Building the Kantorovich potential of three electrons on 6 sites of a kagome lattice

A finite lattice model has three electrons, at most one per site. Along two unit vectors at 60°, the sites are A (0,0), B (0,1), C (1,1), D (0,2), E (0,3), F (0,4):

  A
   B C
    D
     E
      F

The softened Coulomb pair energy 200/√(r² + 1) is rounded to w = 141, 100, 89, 71, 63, 49 at squared distances r² = 1, 3, 4, 7, 9, 16. The mean occupations are ρ = A 0.95, B 0.7, C 0.4, D 0.35, E 0.3, F 0.3. A plan is a mixture of configurations (lists of occupied sites) with these means, and V is the least mean repulsion of any plan. No quantum state with these occupations has less.

The pair energies are
    B   C   D   E   F
A 141 100  89  63  49
B     141 141  89  63
C         141 100  71
D             141  89
E                 141

Given any potential u on the sites, call a configuration's repulsion minus its sum of u its net energy. If c is the lowest of the 20 net energies, averaging gives V ≥ c + Σ u_i ρ_i. Start from u = 0. The lowest configuration is ACF, so V ≥ c = 100 + 49 + 71 = 220.

If every lowest configuration has at most k electrons in a set S, but ρ(S) > k, raising u on S by δ gains δ(ρ(S) − k), until a fuller configuration ties. Each step scans many sets for an S with a large gain. It lists the configurations that are lowest, then one that ties with them soonest and its present net energy.
1. S = ABCD has ρ = 2.4 but gets 2 from ACF. ACD has 3 there, at 330, so δ = 110. Now u = (110, 110, 110, 110, 0, 0), c = 0, V ≥ 264.
2. S = BE has ρ = 1 but gets none from ACD, ACF. ABF has 1 there, at 253 − 110 − 110 = 33, so δ = 33. Now u = (110, 143, 110, 110, 33, 0), c = 0, V ≥ 297.
3. S = BCE has ρ = 1.4 but gets 1 from ABF, ACD, ACF. ABE has 2 there, at 293 − 110 − 143 − 33 = 7, so δ = 7. Now u = (110, 150, 117, 110, 40, 0), c = −7, V ≥ 299.8.
4. S = BC has ρ = 1.1 but gets 1 from ABE, ABF, ACD, ACF. ABC has 2 there, at 382 − 110 − 150 − 117 = 5, so δ = 12. Now u = (110, 162, 129, 110, 40, 0), c = −19, V ≥ 301.
5. S = BD has ρ = 1.05 but gets at most 1 from ABC, ABE, ABF, ACD, ACF. ABD has 2 there, at 371 − 110 − 162 − 110 = −11, so δ = 8. Now u = (110, 170, 129, 118, 40, 0), c = −27, V ≥ 301.4.
6. S = BCDEF has ρ = 2.05 but gets 2 from ABC, ABD, ABE, ABF, ACD. BCF has 3 there, at 275 − 170 − 129 = −24, so δ = 3. Now u = (110, 173, 132, 121, 43, 3), c = −33, V ≥ 301.55.

The lowest configurations can now be mixed into ρ, and such a plan attains the bound:
probability | configuration | repulsion | sum of u
0.3 | ABE | 141 + 63 + 89 = 293 | 326
0.3 | ACD | 100 + 89 + 141 = 330 | 363
0.25 | ABF | 141 + 49 + 63 = 253 | 286
0.05 | ABC | 141 + 100 + 141 = 382 | 415
0.05 | ABD | 141 + 89 + 141 = 371 | 404
0.05 | BCF | 141 + 63 + 71 = 275 | 308
Hence V = 0.3·293 + 0.3·330 + 0.25·253 + 0.05·382 + 0.05·371 + 0.05·275 = 301.55, which is 74.77 below the mean field, Σ_{i<j} w_ij ρ_i ρ_j ≈ 376.32. Relative to that 74.77, the gap was 109% initially, 50% after step 1, 2.3% after step 3 and 0.20% after step 5.

Other starting points would have given:
trial potential | u, rounded | lowest | V ≥ | gap
the Hartree potential Σ_{j≠i} w_ij ρ_j | 203, 285, 294, 309, 254, 193 | BCE | 249.2 | 70%
the Fermi–Amaldi potential, 2/3 of Σ_{j≠i} w_ij ρ_j | 136, 190, 196, 206, 169, 128 | ADF | 258.8 | 57%
the potential of ρ less the one unit of charge nearest the site (its own first) | 196, 243, 210, 217, 157, 116 | ABE | 295.15 | 8.6%